Pairing of 14 active electrons in shells of a circular disc: quasi-spin bounds

Above six frozen levels, the model keeps five levels at ε = 0, 1.3, 1.7, 1.9, 3.7 (in model units), with room for Ω = 2, 2, 1, 2, 2 time-reversed pairs. All 14 electrons are paired (seniority 0). With p_j pairs in level j, and S₊ = Σ S_j₊ creating a pair in any state,
H = 2.6 p₂ + 3.4 p₃ + 3.8 p₄ + 7.4 p₅ − G S₊S₋, G = 2.
Bound the lowest energy E in this sector.

Bounds are rounded outwards (lower ones down, upper ones up), and the terms that go into them to the safe side. Gaps come from the printed numbers, unless stated otherwise.

The levels are quasi-spins 1, 1, 1/2, 1, 1, with S_j₊S_j₋ = p_j(Ω_j − p_j + 1). The Fermi sea p = (2, 2, 1, 2, 0) gives E ≤ 16.2 − 2·(2·1 + 2·1 + 1·1 + 2·1) = 2.2. The total quasi-spin is ≤ 9/2, so its Casimir gives S₊S₋ ≤ 7·3 = 21 and E ≥ 16.2 − 2·21 = −25.8. The state φ that attains 21 fills each level to 7/9, and has energy (7/9)·31 − 42 ≤ −17.88.

Cauchy–Schwarz. Here the hole ordering S₊S₋ = S₋S₊ + 5 does better. With weights w = 0.183, 0.208, 0.109, 0.222, 0.278 of sum 1, S₋S₊ ≤ Σ S_j₋S_j₊/w_j, so H ≥ Σ f_j(p_j) − 10 with convex f_j:
f₁ = −(2/0.183)(p + 1)(2 − p), increments 0, 21.86
f₂ = 2.6 p − (2/0.208)(p + 1)(2 − p), increments 2.60, 21.83
f₃ = 3.4 p − (2/0.109)(p + 1)(1 − p), increments 21.75
f₄ = 3.8 p − (2/0.222)(p + 1)(2 − p), increments 3.80, 21.82
f₅ = 7.4 p − (2/0.278)(p + 1)(2 − p), increments 7.40, 21.79
The 7 smallest increments end at 21.82 (next: 21.83) and give p = (1, 1, 1, 2, 2), so E ≥ −21.858 − 16.631 + 3.4 + 7.6 + 14.8 − 10 ≥ −22.69.

Hole pairs as bosons. The full levels have Σ 2ε_jΩ_j = 31, and S₊S₋ = S₋S₊ + 5. Since Ω_j − p_j ≥ S_j₋S_j₊/Ω_j, Cauchy–Schwarz shows that each of the 2 missing pairs takes away at most z, for any z > 7.4 with G Σ Ω_j/(z − 2ε_j) ≤ 1. At z = 21.81 that sum is 2·(2/21.81 + 2/19.21 + 1/18.41 + 2/18.01 + 2/14.41) < 1, so E ≥ 31 − 10 − 2·21.81 ≥ −22.62.

Two-level pieces. Write H as a sum of four pieces, each with one step of the spectrum and a share of G, so that E is at least the sum of their minima. With q pairs above level k, a piece is tridiagonal in q, for two quasi-spins that Perron–Frobenius makes maximal.
k | piece | quasi-spins | q | lowest ≥
1 | 2.6 q − 0.54 S₊S₋ | 1, 7/2 | 5 to 7 | 2.479
2 | 0.8 q − 0.24 S₊S₋ | 2, 5/2 | 3 to 5 | −2.052
3 | 0.4 q − 0.12 S₊S₋ | 5/2, 2 | 2 to 4 | −1.341
4 | 3.6 q − 1.1 S₊S₋ | 7/2, 1 | 0 to 2 | −17.953
Piece 1 has diagonal (3.82, 8.04, 14.42) and off-diagonal −0.54·(√24, √14). Shifted by −2.479, its pivots are 1.34, 0.342, 0.011 > 0.
Piece 2 has diagonal (−0.72, −0.16, 1.36) and off-diagonal −0.24·(√32, √30). Shifted by 2.052, its pivots are 1.33, 0.508, 0.012 > 0.
Piece 3 has diagonal (−0.52, −0.48, 0.04) and off-diagonal −0.12·(√30, √32). Shifted by 1.341, its pivots are 0.821, 0.335, 0.0047 > 0.
Summing all four, E ≥ −18.867.

Barta. No off-diagonal element of H is positive, so E is at least the least local energy Hψ/ψ of any ψ > 0. With the amplitude Π x_j^p_j on each placement of the 7 pairs, Hψ/ψ = Σ 2ε_j p_j − G[7 + (Σ p_j/x_j)(Σ (Ω_j − p_j) x_j)]. For x = 1, 0.881, 0.844, 0.826, 0.661, the five lowest of the 14 fillings p and the highest are
(2, 2, 1, 2, 0): 16.2 − 2·(7 + 7.8763·1.322) ≥ −18.625
(2, 2, 1, 0, 2): 23.4 − 2·(7 + 8.4808·1.652) ≥ −18.621
(2, 0, 1, 2, 2): 25.8 − 2·(7 + 8.6319·1.762) ≥ −18.619
(2, 2, 0, 1, 2): 23.8 − 2·(7 + 8.50652·1.67) ≥ −18.612
(2, 1, 1, 1, 2): 24.6 − 2·(7 + 8.5563·1.707) ≥ −18.612
(1, 2, 1, 2, 1): 23.6 − 2·(7 + 8.3892·1.661) ≥ −18.269
So E ≥ −18.625.

The projected BCS state (S₁₊ + 0.88 S₂₊ + 0.84 S₃₊ + 0.82 S₄₊ + 0.66 S₅₊)⁷|0⟩/7! has a squared norm of about 2.94, the t⁷ coefficient of (1 + t)² (1 + 0.7744 t)² (1 + 0.7056 t) (1 + 0.6724 t)² (1 + 0.4356 t)². It has ⟨p⟩ ≈ 1.69, 1.61, 0.787, 1.56, 1.36 and, from unrounded values, Σ 2ε_j⟨p_j⟩ ≤ 22.83292 and ⟨S₊S₋⟩ ≥ 20.674883, so E ≤ 22.83292 − 2·20.674883 ≤ −18.5168. Barta's least and greatest local energies Hψ/ψ for a converged ψ > 0 (14 components, 10 ms) give −18.5172 ≤ E ≤ −18.5171, with ⟨p⟩ ≈ 1.69, 1.61, 0.787, 1.56, 1.36. That upper bound is a gain of 20.7171 on the sea, of which this projected state misses 0.0014%.

The column G = 2 gives the gap from each lower bound above to −18.5171, as a share of that gain. The other two use their own gains, and retuned, unrounded bounds.
method | G = 0.5 | G = 2 | G = 8 | time
Casimir | 306% | 35% | 7.4% | <1 ms
Cauchy–Schwarz | 46% | 20% | 15% | 30 ms
bosons | 79% | 20% | 4.5% | 0.1 s
two-level pieces | 33% | 1.7% | 0.088% | 80 ms
Barta | 21% | 0.52% | 0.022% | 20 ms